Ground state of 8 particles with the Yukawa repulsion exp(−3r)/r in a hard-walled disc

8 identical classical particles are confined to the disc ρ ≤ 1 in 2 dimensions. Each of the 28 pairs adds v = exp(−3r)/r, with r the straight-line distance. Enclose the lowest energy E₀ over all configurations.

Bounds, including the cost of any other n, are rounded outwards (lower ones down, upper ones up). Gaps come from the printed bounds.

The tangent in r² at r = 1.51 gives v ≥ 0.02688 − 0.0086579r² (rounded outwards). All points lie in a ball of squared radius 1, so Σ_pairs r² ≤ 64, and E₀ ≥ 0.198. A regular 8-gon at ρ = 1 has the distances 0.765, 1.414, 1.848, 2. Unrounded, they give v = 0.1315, 0.01016, 0.002118, 0.001239, so E₀ ≤ 1.156.

The best of 600 numerical descents (7 mirror lines), with its particles grouped by ρ, and with distances and energies from the unrounded positions:
particles | ρ | azimuths φ (°) | nearest r | Σv within
1 | 0 | – | 1 | 0
7 | 1 | 0 51 103 154 206 257 309 | 0.868 | 0.648594
Pairs between rows add 0.348509. The total, verified and rounded up, gives E₀ ≤ 0.99711.

Let K(x, x′) = Σ_m K_m(ρ, ρ′) cos m(φ − φ′). If each K_m is a positive semidefinite form in a few functions of ρ, then Σ_ij K, with i = j included, is a sum of squares. Subtracting it and sharing the one-body terms among the pairs gives E₀ ≥ 28 min [v − 2K(x, x′) + W(x) + W(x′)] with W = −K(x, x)/7. With functions adapted to the trial configuration above, a semidefinite program picks K at sampled positions, and the minimum is then bounded rigorously on small cells that cover all positions. Its dual, the relaxed optimum, is a pair distribution that no configuration need have. The table gives its (uncertified) particle count and mean ρ in zones cut midway between the rows above, omitting zones with under 0.01 and merging neighbours whose means nearly coincide. Gaps are relative to 8a|v′(a)| = 2.46, with a = 0.868 the median nearest distance.
functions for m = 0, 1, … | relaxed optimum | lower bound | gap | seconds
2 1 1 | 8 at 1 | 0.497 | 20% | 5.6
3 2 1 1 | 8 at 1 | 0.796 | 8.2% | 5.8
4 3 2 2 1 1 1 | 1 at ≈0, 7 at 1 | 0.99690 | 0.0085% | 6.5

A harmonic costs nothing on a thin ring where its own sum vanishes. On the trial's largest row, the unrounded angles give Σ_ij cos m(φ − φ′) = 0 for m = 1 to 6. Most of the best kernel's gap of 0.00021 is lost in passing from sampled positions to whole cells.

The number n of particles with ρ < 0.5 is 1 in the trial and 1 in the best kernel's relaxed optimum. Once n is fixed, pairs with two, one or no particles there can have separate minima. For n = 1 a new kernel gives 7 × 0.04162591 + 21 × 0.03359667 ≥ 0.99691. One more kernel is made for n = 0 and one for n = 2 to 8 together (18 s in all), and each n takes the best bound from any kernel, the earlier ones included:
n | E, at least
0 | 1.15462
1 | 0.99691
2 | 1.22449
3 | 1.45230
4 to 8 | 1.65166
Every ground state thus has n = 1, and any other n costs at least 0.15 more. In all, 0.99691 ≤ E₀ ≤ 0.99711, a gap of 0.0081% against the tangent's 32%.